Masses 1, 5, 10 and 10 with charges 1, 2, 3 and 3 in a 3D trap, at coupling 0.2

In the 3D continuum (ħ = 1), with no exchange symmetry imposed,
H = p₁²/2 + p₂²/10 + p₃²/20 + p₄²/20 + r₁²/2 + r₂² + 3r₃²/2 + 3r₄²/2 + 0.4/r₁₂ + 0.6/r₁₃ + 0.6/r₁₄ + 1.2/r₂₃ + 1.2/r₂₄ + 1.8/r₃₄.
Bound the lowest energy E.

Final and intermediate bounds are rounded outwards (lower ones down, upper ones up), with their coefficients rounded in the safe direction. Gaps come from the printed bounds.

1. No repulsion. Dropping the positive repulsion leaves independent oscillators, so E ≥ (3/2)(1 + √10/5 + √30/10 + √30/10) ≥ 4.091.

2. Tangents. By convexity in r², g/r ≥ 3g/(2d) − gr²/(2d³):
d = 1.7: 0.4/r₁₂ ≥ 0.3529 − 0.082r₁₂²/2
d = 1.6: 0.6/r₁₃ ≥ 0.5625 − 0.147r₁₃²/2
d = 1.6: 0.6/r₁₄ ≥ 0.5625 − 0.147r₁₄²/2
d = 1.3: 1.2/r₂₃ ≥ 1.3846 − 0.547r₂₃²/2
d = 1.3: 1.2/r₂₄ ≥ 1.3846 − 0.547r₂₄²/2
d = 1.2: 1.8/r₃₄ ≥ 2.25 − 1.042r₃₄²/2
The potential is then at least 6.4971 + Σ Kᵢⱼrᵢ·rⱼ/2, with K = [0.624, 0.082, 0.147, 0.147; 0.082, 0.824, 0.547, 0.547; 0.147, 0.547, 1.264, 1.042; 0.147, 0.547, 1.042, 1.264].

3. A sum of squares. For symmetric B and the mass matrix M, Σ ‖(∇ⱼ + (Br)ⱼ)ψ‖²/(2mⱼ) ≥ 0 says that the kinetic energy plus r·BM⁻¹Br/2 is at least (3/2)Σ Bᵢᵢ/mᵢ. B = [0.78, 0.06, 0.11, 0.11; 0.06, 1.91, 0.64, 0.64; 0.11, 0.64, 3.03, 1.56; 0.11, 0.64, 1.56, 3.03] leaves
K − BM⁻¹B = [0.01246, −0.0018, 0.00303, 0.00303; −0.0018, 0.00886, 0.00216, 0.00216; 0.00303, 0.00216, 0.00853, 0.00262; 0.00303, 0.00216, 0.00262, 0.00853],
which is diagonally dominant, hence nonnegative. Dropping it, E ≥ 6.4971 + (3/2)(0.78 + 1.91/5 + 3.03/10 + 3.03/10) ≥ 9.149.

4. A Gaussian trial state. In exp(−r·Cr/20), ⟨pᵢ²⟩ = 0.15Cᵢᵢ, and each Cartesian component has the covariance 5C⁻¹. A component of rᵢⱼ has the variance σ² = 5(C⁻¹ᵢᵢ + C⁻¹ⱼⱼ − 2C⁻¹ᵢⱼ), and ⟨1/rᵢⱼ⟩ = √(2/π)/σ. Take C = [7, 1, 1, 1; 1, 17, 7, 7; 1, 7, 30, 14; 1, 7, 14, 30], whose leading minors are 7, 118, 3194, 72000, with C⁻¹ = [10400, −480, −160, −160; −480, 4896, −768, −768; −160, −768, 3194, −1306; −160, −768, −1306, 3194]/72000.
Kinetic energy: 0.075(7 + 17/5 + 30/10 + 30/10) = 1.23
Trap: (15/2)(10400 + 2·4896 + 3·3194 + 3·3194)/72000 ≤ 4.0996
Repulsion: √(28800/π)·(0.4/√16256 + 0.6/√13914 + 0.6/√13914 + 1.2/√9626 + 1.2/√9626 + 1.8/√9000) ≤ 5.4332
So E ≤ 1.23 + 4.0996 + 5.4332 ≤ 10.763.

Result: 9.149 ≤ E ≤ 10.763. The gap is 24.2% of the trial energy's rise above step 1, 6.672.

Second case. With no exchange symmetry imposed,
H = p₁²/2 + p₂²/10 + p₃²/20 + p₄²/20 + r₁²/2 + r₂² + 3r₃²/2 + 3r₄²/2 + 1/r₁₂ + 1.5/r₁₃ + 1.5/r₁₄ + 3/r₂₃ + 3/r₂₄ + 4.5/r₃₄.

1. No repulsion. Dropping the positive repulsion leaves independent oscillators, so E ≥ (3/2)(1 + √10/5 + √30/10 + √30/10) ≥ 4.09.

2. Tangents. By convexity in r², g/r ≥ 3g/(2d) − gr²/(2d³):
d = 2: 1/r₁₂ ≥ 0.75 − 0.125r₁₂²/2
d = 2: 1.5/r₁₃ ≥ 1.125 − 0.188r₁₃²/2
d = 2: 1.5/r₁₄ ≥ 1.125 − 0.188r₁₄²/2
d = 1.7: 3/r₂₃ ≥ 2.647 − 0.611r₂₃²/2
d = 1.7: 3/r₂₄ ≥ 2.647 − 0.611r₂₄²/2
d = 1.65: 4.5/r₃₄ ≥ 4.090 − 1.002r₃₄²/2
The potential is then at least 12.384 + Σ Kᵢⱼrᵢ·rⱼ/2, with K = [0.499, 0.125, 0.188, 0.188; 0.125, 0.653, 0.611, 0.611; 0.188, 0.611, 1.199, 1.002; 0.188, 0.611, 1.002, 1.199].

3. A sum of squares. B = [0.69, 0.1, 0.15, 0.15; 0.1, 1.6, 0.79, 0.79; 0.15, 0.79, 2.86, 1.49; 0.15, 0.79, 1.49, 2.86] leaves
K − BM⁻¹B = [0.0164, 0.0003, 0.00345, 0.00345; 0.0003, 0.00618, −0.00045, −0.00045; 0.00345, −0.00045, 0.01171, 0.0024; 0.00345, −0.00045, 0.0024, 0.01171],
which is diagonally dominant, hence nonnegative. Dropping it, E ≥ 12.384 + (3/2)(0.69 + 1.6/5 + 2.86/10 + 2.86/10) ≥ 14.75.

4. A Gaussian trial state. Take C = [8, 0, 2, 1; 0, 14, 10, 10; 2, 10, 25, 16; 1, 10, 16, 27], whose leading minors are 8, 112, 1944, 30062, with C⁻¹ = [3866, 310, −432, −2; 310, 3283, −890, −700; −432, −890, 2210, −964; −2, −700, −964, 1944]/30062.
Kinetic energy: 0.075(8 + 14/5 + 25/10 + 27/10) = 1.2
Trap: (15/2)(3866 + 2·3283 + 3·2210 + 3·1944)/30062 ≤ 5.712
Repulsion: √(12024.8/π)·(1/√6529 + 1.5/√6940 + 1.5/√5814 + 3/√7273 + 3/√6627 + 4.5/√6082) ≤ 11.123
So E ≤ 1.2 + 5.712 + 11.123 ≤ 18.04.

Result: 14.75 ≤ E ≤ 18.04. The gap is 23.6% of the trial energy's rise above step 1, 13.95.

Third case. With no exchange symmetry imposed,
H = p₁²/2 + p₂²/10 + p₃²/20 + p₄²/20 + r₁²/2 + r₂² + 3r₃²/2 + 3r₄²/2 + 2/r₁₂ + 3/r₁₃ + 3/r₁₄ + 6/r₂₃ + 6/r₂₄ + 9/r₃₄.

1. No repulsion. As in the last case.

2. Tangents. By convexity in r², g/r ≥ 3g/(2d) − gr²/(2d³):
d = 2.222: 2/r₁₂ ≥ 1.350 − 0.183r₁₂²/2
d = 2.223: 3/r₁₃ ≥ 2.024 − 0.274r₁₃²/2
d = 2.3: 3/r₁₄ ≥ 1.956 − 0.247r₁₄²/2
d = 2.1: 6/r₂₃ ≥ 4.285 − 0.648r₂₃²/2
d = 2.1: 6/r₂₄ ≥ 4.285 − 0.648r₂₄²/2
d = 2.1: 9/r₃₄ ≥ 6.428 − 0.972r₃₄²/2
The potential is then at least 20.328 + Σ Kᵢⱼrᵢ·rⱼ/2, with K = [0.296, 0.183, 0.274, 0.247; 0.183, 0.521, 0.648, 0.648; 0.274, 0.648, 1.106, 0.972; 0.247, 0.648, 0.972, 1.133].

3. A sum of squares. B = [0.52, 0.18, 0.27, 0.22; 0.18, 1.25, 0.93, 0.92; 0.27, 0.93, 2.56, 1.42; 0.22, 0.92, 1.42, 2.66] leaves
K − BM⁻¹B = [0.00699, −0.00095, −0.00024, 0.00262; −0.00095, 0.00497, −0.00182, 0.00162; −0.00024, −0.00182, 0.00312, 0.00024; 0.00262, 0.00162, 0.00024, 0.00612],
which is diagonally dominant, hence nonnegative. Dropping it, E ≥ 20.328 + (3/2)(0.52 + 1.25/5 + 2.56/10 + 2.66/10) ≥ 22.26.

4. A Gaussian trial state. Take C = [6, 1, 2, 2; 1, 12, 10, 10; 2, 10, 25, 15; 2, 10, 15, 25], whose leading minors are 6, 71, 1167, 16240, with C⁻¹ = [2800, 0, −140, −140; 0, 2320, −580, −580; −140, −580, 1167, −457; −140, −580, −457, 1167]/16240.
Kinetic energy: 0.075(6 + 12/5 + 25/10 + 25/10) = 1.005
Trap: (15/2)(2800 + 2·2320 + 3·1167 + 3·1167)/16240 ≤ 6.670
Repulsion: √(6496/π)·(2/√5120 + 3/√4247 + 3/√4247 + 6/√4647 + 6/√4647 + 9/√3248) ≤ 20.644
So E ≤ 1.005 + 6.670 + 20.644 ≤ 28.32.

Result: 22.26 ≤ E ≤ 28.32. The gap is 25.0% of the trial energy's rise above step 1, 24.23.